A sum of squares for a Heisenberg magnet on a graph of six sites and ten bonds

Site i has spin sᵢ and spin vector Sᵢ (ħ = 1). Enclose the lowest eigenvalue E₀ of
  (a) H = 2S₁·S₂ + 2S₂·S₃ + 2S₂·S₄ + 2S₂·S₅ + S₃·S₄ + S₃·S₅ + S₃·S₆ + S₄·S₅ + S₄·S₆ + S₅·S₆, with all spins 1/2
  (b) H = S₁·S₂ + S₂·S₃ + S₂·S₄ + S₂·S₅ + S₃·S₄ + S₃·S₅ + S₃·S₆ + S₄·S₅ + S₄·S₆ + S₅·S₆, with all spins 1/2

Bounds are rounded outwards (lower ones down, upper ones up). Percentages come from the rounded numbers as printed.

(a) The aim is to write the energy as a constant plus squares A†A, whose means cannot be negative. Write [i j] for 4Sᵢ·Sⱼ. For spins ½, [i j]² = 3 − 2[i j] and [i j][j k] + [j k][i j] = 2[i k]. H is unchanged by the site permutations (3 4 5) and (3 4). Average the ground state over the group that these generate, and write ≃ between operators that then have equal means. Let K = 4H ≃ 2[1 2] + 6[2 3] + 3[3 4] + 3[3 6], and take
  A₁ = [1 3] + [1 4] + [1 5] + [1 6]
    A₁² = 12 − 2[1 3] + 2[3 4] + 2[3 5] + 2[3 6] − 2[1 4] + 2[4 5] + 2[4 6] − 2[1 5] + 2[5 6] − 2[1 6] ≃ 12 − 6[1 3] + 6[3 4] + 6[3 6] − 2[1 6]
  A₂ = 5 + [1 2] + [2 3] + [2 4] + [2 5] + [2 6]
    A₂² = 40 + 8[1 2] + 8[2 3] + 8[2 4] + 8[2 5] + 8[2 6] + 2[1 3] + 2[1 4] + 2[1 5] + 2[1 6] + 2[3 4] + 2[3 5] + 2[3 6] + 2[4 5] + 2[4 6] + 2[5 6] ≃ 40 + 8[1 2] + 24[2 3] + 8[2 6] + 6[1 3] + 2[1 6] + 6[3 4] + 6[3 6]
Let W = A₁² + A₂², and compare it with the energy term by term:
operator | coefficient in W | in 4K
[1 2] | 8 | 8
[2 3] | 24 | 24
[3 4] | 6 + 6 = 12 | 12
[3 6] | 6 + 6 = 12 | 12
[1 3] | −6 + 6 = 0 | 0
[1 6] | −2 + 2 = 0 | 0
[2 6] | 8 | 0
1 | 12 + 40 = 52 | 0
So 4K ≃ W − 52 − 8[2 6]. As ⟨W⟩ ≥ 0 and each bracket is −3 or 1, 4E₀ ≥ (−52 − 8)/4 = −15.

For an upper bound, take the state with
  S₂ + S₆ (spin 1) and S₁ + S₃ + S₄ + S₅ (spin 2) coupled to spin 1 up, with scalar product −3 and ⟨S₁ᶻ⟩ = ⟨S₃ᶻ⟩ = ⟨S₄ᶻ⟩ = ⟨S₅ᶻ⟩ = 3/8, ⟨S₂ᶻ⟩ = ⟨S₆ᶻ⟩ = −1/4
In a group of sites at its largest spin p, Sᵢ acts as sᵢ/p times the group's spin, and an inner bond gives sᵢsⱼ. The moments follow from a rule: if spins p and q are coupled to total spin S with Sᶻ = S, the first has the mean z component [S(S+1) + p(p+1) − q(q+1)]/(2S + 2). This gives ⟨H⟩ = 2·(−3/8) + 2·(−3/8) + 2·(−3/8) + 2·(−3/8) + 1/4 + 1/4 − 3/8 + 1/4 − 3/8 − 3/8 = −27/8 = −3.375.

Hence −3.75 ≤ E₀ ≤ −3.375, a gap of 11% of the trial energy's depth below the spectrum's mean (at 0). Numerically (uncertified) E₀ ≈ −3.4553, so the lower bound has 79% of the slack.

(b) Average as before. Let K = 4H ≃ [1 2] + 3[2 3] + 3[3 4] + 3[3 6], and take
  A₁ = 2[1 3] + 2[1 4] + 2[1 5] + [1 6]
    A₁² = 39 − 8[1 3] + 8[3 4] + 8[3 5] + 4[3 6] − 8[1 4] + 8[4 5] + 4[4 6] − 8[1 5] + 4[5 6] − 2[1 6] ≃ 39 − 24[1 3] + 24[3 4] + 12[3 6] − 2[1 6]
  A₂ = 10 + 2[1 2] + 4[2 3] + 4[2 4] + 4[2 5] + 5[2 6]
    A₂² = 331 + 32[1 2] + 48[2 3] + 48[2 4] + 48[2 5] + 50[2 6] + 16[1 3] + 16[1 4] + 16[1 5] + 20[1 6] + 32[3 4] + 32[3 5] + 40[3 6] + 32[4 5] + 40[4 6] + 40[5 6] ≃ 331 + 32[1 2] + 144[2 3] + 50[2 6] + 48[1 3] + 20[1 6] + 96[3 4] + 120[3 6]
  A₃ = 1 − [1 6] − 2[2 6]
    A₃² = 16 − 4[1 6] − 12[2 6] + 4[1 2]
Let W = 2A₁² + A₂² + 4A₃²:
operator | in W | in 48K
[1 2] | 32 + 4·4 = 48 | 48
[2 3] | 144 | 144
[3 4] | 2·24 + 96 = 144 | 144
[3 6] | 2·12 + 120 = 144 | 144
[1 3] | 2·(−24) + 48 = 0 | 0
[1 6] | 2·(−2) + 20 + 4·(−4) = 0 | 0
[2 6] | 50 + 4·(−12) = 2 | 0
1 | 2·39 + 331 + 4·16 = 473 | 0
So 48K ≃ W − 473 − 2[2 6]. Thus 4E₀ ≥ (−473 − 2)/48 = −475/48 ≥ −9.8959.

For an upper bound, take 3a − b, where a = (1,2)(3,4)(5,6), b = (1,6)(2,5)(3,4) are products of singlets (↑↓ − ↓↑)/√2. Between two of them, Sᵢ·Sⱼ is −3/4 or 3/4 times the overlap if their bonds link i to j in an odd or even number of steps, and otherwise 0. So
  ⟨a|H|a⟩ = (3/4)(−1 − 1 − 1) = −9/4
  ⟨a|b⟩ = −1/2, ⟨a|H|b⟩ = (−3/8)(−1 − 1 − 1 − 1) = 3/2
  ⟨b|H|b⟩ = (3/4)(−1 − 1) = −3/2
and ⟨H⟩ = [9·(−9/4) − 6·(3/2) − 3/2]/[9 − 6·(−1/2) + 1] = −123/52 ≤ −2.3653.

Hence −2.4740 ≤ E₀ ≤ −2.3653, a gap of 4.6% of the trial energy's depth below the spectrum's mean (at 0). Numerically E₀ ≈ −2.3660, so the lower bound has over 99% of the slack.